Building a superpotential for a hollow exponential well in two dimensions, one function at a time

In the continuum in two dimensions, H = −∇² + V(r) (ħ = 1, mass ½), with V(r) = −100r e^(−r). Bound the lowest level E with m = 0 and with |m| = 2 by factorizing H. Errors are relative to the binding energy.

Bounds are rounded outwards (lower ones down, upper ones up). Errors come from the printed numbers, unless stated otherwise.

For m = 0 and any φ(r), let A = d/dr − 1/(2r) + φ. On reduced radial functions H = A†A + L, where L = V + φ′ + φ/r − φ², so E ≥ inf L (Barta), as A†A ≥ 0. If the solution of Au = 0 has a finite norm and energy, it gives the upper bound ⟨L⟩. Maximizing inf L is a convex problem. Of 27 candidate terms, each step adds the one that does best and can be rounded and proved in interval arithmetic, with near ties going to the shorter formula. A few of the others, picked by rank, are compared with it, using unrounded and uncertified optima. The tables give each step's bounds, L at a few radii, and the time to round and prove the lower bound. Errors are measured from the middle of the node count's interval.

1. Alone, r/√(25 + r²) leaves an error of 9.0%. Using r/(25 + r²) instead would make it about the same, and using r e^(−0.04r²) instead would make it about the same. With φ = 5r/√(25 + r²), L = 10/√(25 + r²) − 25r²/(25 + r²) − 5r²/(25 + r²)^(3/2) − 100r e^(−r) ≥ −35.9, tightest at r ≈ 1.1. Here u = √r exp(−5√(25 + r²)).
2. Adding r e^(−2r) removes 41% of the error. That gain would be 80% as large with r/(0.04 + r²), under 1% with 1/√r and under 1% with a constant. With φ = 5.8r/√(25 + r²) − 7r e^(−2r), L = 11.6/√(25 + r²) − 33.64r²/(25 + r²) − 5.8r²/(25 + r²)^(3/2) − 100r e^(−r) − 14e^(−2r) + 14r e^(−2r) + 81.2r²e^(−2r)/√(25 + r²) − 49r²e^(−4r) ≥ −34.7, tightest at r ≈ 0.96. Here u = √r exp(−5.8√(25 + r²) − 1.75e^(−2r) − 3.5r e^(−2r)).
3. Adding r/√(0.25 + r²) removes 91% of the error. That gain would be 99.6% as large with r e^(−0.5r), 88% with 1/(5 + r) and under 1% with 1/r. With φ = 3r/√(25 + r²) − 19r e^(−2r) + 2.54r/√(0.25 + r²), φ′ = 75/(25 + r²)^(3/2) + (38r − 19)e^(−2r) + 5.08/(1 + 4r²)^(3/2) and L ≥ −33.1, tightest at r ≈ 0.71 and 1.4.
4. Adding r/√(0.04 + r²) removes 38% of the error. That gain would be 82% as large with r e^(−0.25r²). With φ = 3.4r/√(25 + r²) − 17.4r e^(−2r) + 3.7r/√(0.25 + r²) − 1.39r/√(0.04 + r²), φ′ = 85/(25 + r²)^(3/2) + 17.4(2r − 1)e^(−2r) + 7.4/(1 + 4r²)^(3/2) − 6.95/(1 + 25r²)^(3/2) and L ≥ −33.038, tightest at r ≈ 0.70 and 1.3.
5. Adding r e^(−0.5r) removes 94% of the error. That gain would be 98% as large with r/√(4 + r²). With φ = 16.6r/√(25 + r²) + 8.2r e^(−2r) − 6.76r/√(0.25 + r²) − 4.132r/√(0.04 + r²) + 9.8807r e^(−0.5r), φ′ = 415/(25 + r²)^(3/2) + 8.2(1 − 2r)e^(−2r) − 13.52/(1 + 4r²)^(3/2) − 20.66/(1 + 25r²)^(3/2) + 4.94035(2 − r)e^(−0.5r) and L ≥ −32.9446, tightest at r ≈ 0.63, 1.1 and 1.8.

A validated node count gives −32.9381810 < E < −32.9381809.
step | lower | error | upper | error | L(0.2) | L(0.73) | L(1.1) | L(1.5) | L(2) | time
1 | −35.9 | 9.0% | −30.8 | 6.5% | −14.4 | −33.7 | −35.9 | −33.7 | −28.8 | 30 ms
2 | −34.7 | 5.3% | −32.48 | 1.4% | −22.1 | −33.9 | −34.4 | −32.3 | −28.4 | 60 ms
3 | −33.1 | 0.49% | −32.9285 | 0.029% | −28.97 | −33.08 | −33.00 | −33.09 | −32.34 | 0.1 s
4 | −33.038 | 0.30% | −32.9338 | 0.013% | −31.52 | −33.035 | −33.002 | −32.990 | −32.071 | 0.2 s
5 | −32.9446 | 0.019% | −32.938144 | 0.00011% | −32.792 | −32.9425 | −32.9442 | −32.9410 | −32.9387 | 0.4 s

Refitting without one term multiplies the final unrounded error by 22 (r/√(25 + r²)), 5.1 (r e^(−2r)), 9.5 (r/√(0.25 + r²)), 24 (r/√(0.04 + r²)) and 16 (r e^(−0.5r)). At step 5 the dual optimum (uncertified), the lowest-energy distribution that these terms can't rule out, puts probabilities 0.0076, 0.2430, 0.6105 and 0.1389 at r ≈ 0.1335, 0.6187, 1.145 and 1.779. Its ⟨r⟩ ≈ 1.10 and ⟨V⟩ ≈ −34.6 compare with the true 1.10 and −34.6.

For |m| = 2, L = V + φ′ + 5φ/r − φ².

1. Alone, r/(25 + r²) leaves an error of 4.1%. Using r e^(−0.04r²) instead would make it about the same, and using r e^(−0.2r) instead would make it 1.2 times as large. With φ = 46r/(25 + r²), L = 276/(25 + r²) − 100r e^(−r) − 2208r²/(25 + r²)² ≥ −30.4, tightest at r ≈ 1.3. Here u = r^(5/2) (25 + r²)⁻²³.
2. Adding r e^(−2r) removes 97% of the error. That gain would be 91% as large with r e^(−r²). With φ = 55.04r/(25 + r²) − 6.1r e^(−2r), L = 330.24/(25 + r²) − 100r e^(−r) − 3139.4816r²/(25 + r²)² − 36.6e^(−2r) + 12.2r e^(−2r) + 671.488r²e^(−2r)/(25 + r²) − 37.21r²e^(−4r) ≥ −29.236, tightest at r ≈ 1.2 and 3.2. Here u = r^(5/2) (25 + r²)^(−27.52) exp(−1.525e^(−2r) − 3.05r e^(−2r)).
3. Adding r/(1 + r²) removes 78% of the error. That gain would be 97% as large with r/√(1 + r²). With φ = 54.2r/(25 + r²) − 6.72r e^(−2r) + 0.198r/(1 + r²), φ′ = −54.2(5 + r)(r − 5)/(25 + r²)² + 6.72(2r − 1)e^(−2r) − 0.198(1 + r)(r − 1)/(1 + r²)² and L ≥ −29.208, tightest at r ≈ 0.92 and 1.6.

A validated node count gives −29.2002943 < E < −29.2002942.
step | lower | error | upper | error | L(0.5) | L(0.95) | L(1.3) | L(1.7) | L(2) | time
1 | −30.4 | 4.1% | −29.00 | 0.69% | −20.3 | −29.1 | −30.3 | −29.4 | −28.1 | 20 ms
2 | −29.236 | 0.12% | −29.19992 | 0.0013% | −28.512 | −29.207 | −29.233 | −29.207 | −29.189 | 70 ms
3 | −29.208 | 0.026% | −29.200263 | 0.00011% | −28.971 | −29.2078 | −29.2044 | −29.2061 | −29.1926 | 0.1 s

At step 3 the dual optimum (uncertified), the lowest-energy distribution that these terms can't rule out, puts probabilities 0.42 and 0.58 at r ≈ 0.92 and 1.6. Its ⟨r⟩ ≈ 1.31 and ⟨V⟩ ≈ −34.1 compare with the true 1.31 and −34.2.

These factorizations alone put the excitation energy between 3.730 and 3.745.